A sum of squares for a multi-spin Ising model in a transverse field on the complete graph of five sites

Each site has a spin ½ with Pauli matrices X, Y, Z, and a string is a product of these. Enclose the lowest eigenvalue E₀ of
  (a) H = −3Z₁Z₂Z₃ − 3Z₁Z₂Z₄ − 3Z₁Z₂Z₅ − 3Z₁Z₃Z₄ − 3Z₁Z₃Z₅ − 3Z₁Z₄Z₅ − 3Z₂Z₃Z₄ − 3Z₂Z₃Z₅ − 3Z₂Z₄Z₅ − 3Z₃Z₄Z₅ − 2X₁ − 2X₂ − 2X₃ − 2X₄ − 2X₅
  (b) H = −Z₁Z₂Z₃ − Z₁Z₂Z₄ − Z₁Z₂Z₅ − Z₁Z₃Z₄ − Z₁Z₃Z₅ − 3Z₁Z₄Z₅ − Z₂Z₃Z₄ − Z₂Z₃Z₅ − 3Z₂Z₄Z₅ − 3Z₃Z₄Z₅ − X₁ − X₂ − X₃ − 2X₄ − 2X₅

Bounds are rounded outwards (lower ones down, upper ones up). Unless stated otherwise, percentages come from the rounded numbers as printed.

(a) Giving each term its own lowest eigenvalue, E₀ ≥ −40. The aim is to write the energy as a constant plus squares A†A, whose means cannot be negative. H is unchanged by the site permutations (1 2 3 4 5) and (1 2). Average the ground state over the group that these generate, and write ≃ between operators that then have equal means. Then H ≃ −30Z₁Z₂Z₃ − 10X₁. In A†A, two strings with real coefficients leave a cross term only if they commute, and a relative factor i reverses that. Take
  A₁ = 6 − 6Z₁Z₃Z₅ − X₅ − iY₂Z₃Z₅ + iZ₁Y₃Z₅
    A₁†A₁ = 75 − 72Z₁Z₃Z₅ − 12X₅ − 12X₃ + 2Y₂Z₃Y₅ − 2Z₁Y₃Y₅ ≃ 75 − 72Z₁Z₂Z₃ − 24X₁
Let W = 5A₁†A₁, and compare it with the energy term by term:
operator | coefficient in W | in 12H
Z₁Z₂Z₃ | 5·(−72) = −360 | −360
X₁ | 5·(−24) = −120 | −120
1 | 5·75 = 375 | 0
So 12H ≃ W − 375. As ⟨W⟩ ≥ 0, E₀ ≥ −125/4 = −31.25.

For an upper bound, take the state with Z₁Z₂Z₃ = Z₁Z₂Z₄ = Z₂Z₃Z₄ = Z₁Z₃Z₅ = Z₂Z₄Z₅ = 1. Only products of the fixed strings have nonzero means, so ⟨Z₁Z₂Z₅⟩ = ⟨Z₁Z₃Z₄⟩ = ⟨Z₁Z₄Z₅⟩ = ⟨Z₂Z₃Z₅⟩ = ⟨Z₃Z₄Z₅⟩ = 1, ⟨X₁⟩ = ⟨X₂⟩ = ⟨X₃⟩ = ⟨X₄⟩ = ⟨X₅⟩ = 0. This gives ⟨H⟩ = −3 − 3 − 3 − 3 − 3 − 3 − 3 − 3 − 3 − 3 = −30.

Hence −31.25 ≤ E₀ ≤ −30, a gap of 4.2% of the trial energy's depth below the spectrum's mean (at 0). Numerically (uncertified) E₀ ≈ −30.5611, so the lower bound has 55% of the slack.

(b) Term by term, E₀ ≥ −23. H is unchanged by the site permutations (1 2 3), (1 2) and (4 5). Average the ground state over the group that these generate, and write ≃ between operators that then have equal means. Then H ≃ −Z₁Z₂Z₃ − 6Z₁Z₂Z₄ − 9Z₁Z₄Z₅ − 3X₁ − 4X₄. Take
  A₁ = 6Z₃Z₄Z₅ + 2iZ₁Z₃Y₄ + iZ₂Y₄Z₅ − 4iZ₃Y₄Z₅ − iZ₁Z₃Y₅ − 5Z₁Z₃
    A₁†A₁ = 83 + 24Z₁X₄Z₅ + 12Z₂Z₃X₄ − 48X₄ − 12Z₁Z₄X₅ − 60Z₁Z₄Z₅ + 4Z₁Z₂Z₃Z₅ − 16Z₁Z₅ − 4Y₄Y₅ − 8Z₂Z₃ ≃ 83 + 12Z₁Z₄X₅ + 12Z₁Z₂X₄ − 48X₄ − 60Z₁Z₄Z₅ + 4Z₁Z₂Z₃Z₄ − 16Z₁Z₄ − 4Y₄Y₅ − 8Z₁Z₂
  A₂ = 12 − Z₁Z₂Z₃ − 2Z₁Z₃Z₄ − 4Z₂Z₃Z₄ − 4Z₃Z₄Z₅ − 3X₃ + 2iY₄ + iY₅
    A₂†A₂ = 195 − 24Z₁Z₂Z₃ − 48Z₁Z₃Z₄ − 96Z₂Z₃Z₄ − 96Z₃Z₄Z₅ − 72X₃ + 4Z₂Z₄ + 8Z₁Z₄ + 8Z₁Z₂Z₄Z₅ + 16Z₁Z₂ + 16Z₁Z₅ − 8Z₁Z₃X₄ + 32Z₂Z₅ − 16Z₂Z₃X₄ − 16Z₃X₄Z₅ − 8Z₃Z₄X₅ + 4Y₄Y₅ ≃ 195 − 24Z₁Z₂Z₃ − 144Z₁Z₂Z₄ − 96Z₁Z₄Z₅ − 72X₁ + 60Z₁Z₄ + 8Z₁Z₂Z₄Z₅ + 16Z₁Z₂ − 24Z₁Z₂X₄ − 24Z₁Z₄X₅ + 4Y₄Y₅
Let W = 2A₁†A₁ + A₂†A₂:
operator | in W | in 24H
Z₁Z₂Z₃ | −24 | −24
Z₁Z₂Z₄ | −144 | −144
Z₁Z₄Z₅ | 2·(−60) − 96 = −216 | −216
X₁ | −72 | −72
X₄ | 2·(−48) = −96 | −96
Z₁Z₄X₅ | 2·12 − 24 = 0 | 0
Z₁Z₂X₄ | 2·12 − 24 = 0 | 0
Z₁Z₂Z₃Z₄ | 2·4 = 8 | 0
Z₁Z₄ | 2·(−16) + 60 = 28 | 0
Y₄Y₅ | 2·(−4) + 4 = −4 | 0
Z₁Z₂ | 2·(−8) + 16 = 0 | 0
Z₁Z₂Z₄Z₅ | 8 | 0
1 | 2·83 + 195 = 361 | 0
So 24H ≃ W − 361 − 8Z₁Z₂Z₃Z₄ − 28Z₁Z₄ + 4Y₄Y₅ − 8Z₁Z₂Z₄Z₅. As ⟨W⟩ ≥ 0 and no string's mean exceeds 1 in size, E₀ ≥ (−361 − 8 − 28 − 4 − 8)/24 = −409/24 ≥ −17.0417.

For an upper bound, start from the state with Z₁Z₃Z₄ = Z₂Z₃Z₅ = Z₁Z₄Z₅ = Z₂Z₄Z₅ = Z₃Z₄Z₅ = 1. With c = cos θ and s = sin θ, U = exp(iθG/2) has U†PU = cP + i·sPG if P anticommutes with G. Apply U in turn for
  G = Z₂Z₄Y₅, c₁ = 40/41, s₁ = −9/41
  G = Z₁Z₃Y₄, c₂ = 40/41, s₂ = −9/41
Only products of the fixed strings have nonzero means in the starting state, so ⟨Z₁Z₂Z₃⟩ = 1, ⟨Z₁Z₂Z₄⟩ = ⟨Z₁Z₃Z₄⟩ = ⟨Z₂Z₃Z₄⟩ = c₂ = 40/41, ⟨Z₁Z₂Z₅⟩ = ⟨Z₁Z₃Z₅⟩ = ⟨Z₂Z₃Z₅⟩ = c₁ = 40/41, ⟨Z₁Z₄Z₅⟩ = ⟨Z₂Z₄Z₅⟩ = ⟨Z₃Z₄Z₅⟩ = c₁c₂ = 1600/1681, ⟨X₁⟩ = ⟨X₂⟩ = ⟨X₃⟩ = 0, ⟨X₄⟩ = −s₂ = 9/41, ⟨X₅⟩ = −s₁ = 9/41. This gives ⟨H⟩ = −1 − 40/41 − 40/41 − 40/41 − 40/41 − 3·(1600/1681) − 40/41 − 40/41 − 3·(1600/1681) − 3·(1600/1681) − 2·(9/41) − 2·(9/41) ≤ −16.2980.

Hence −17.0417 ≤ E₀ ≤ −16.2980, a gap of 4.6% of the trial energy's depth below the spectrum's mean (at 0). Numerically E₀ ≈ −16.5332, so the lower bound has 68% of the slack. Of the unrounded lower bound's slack in the ground state, in shares rounded to add up, the squares in turn hold 22%, 35%, and the leftover terms 43%.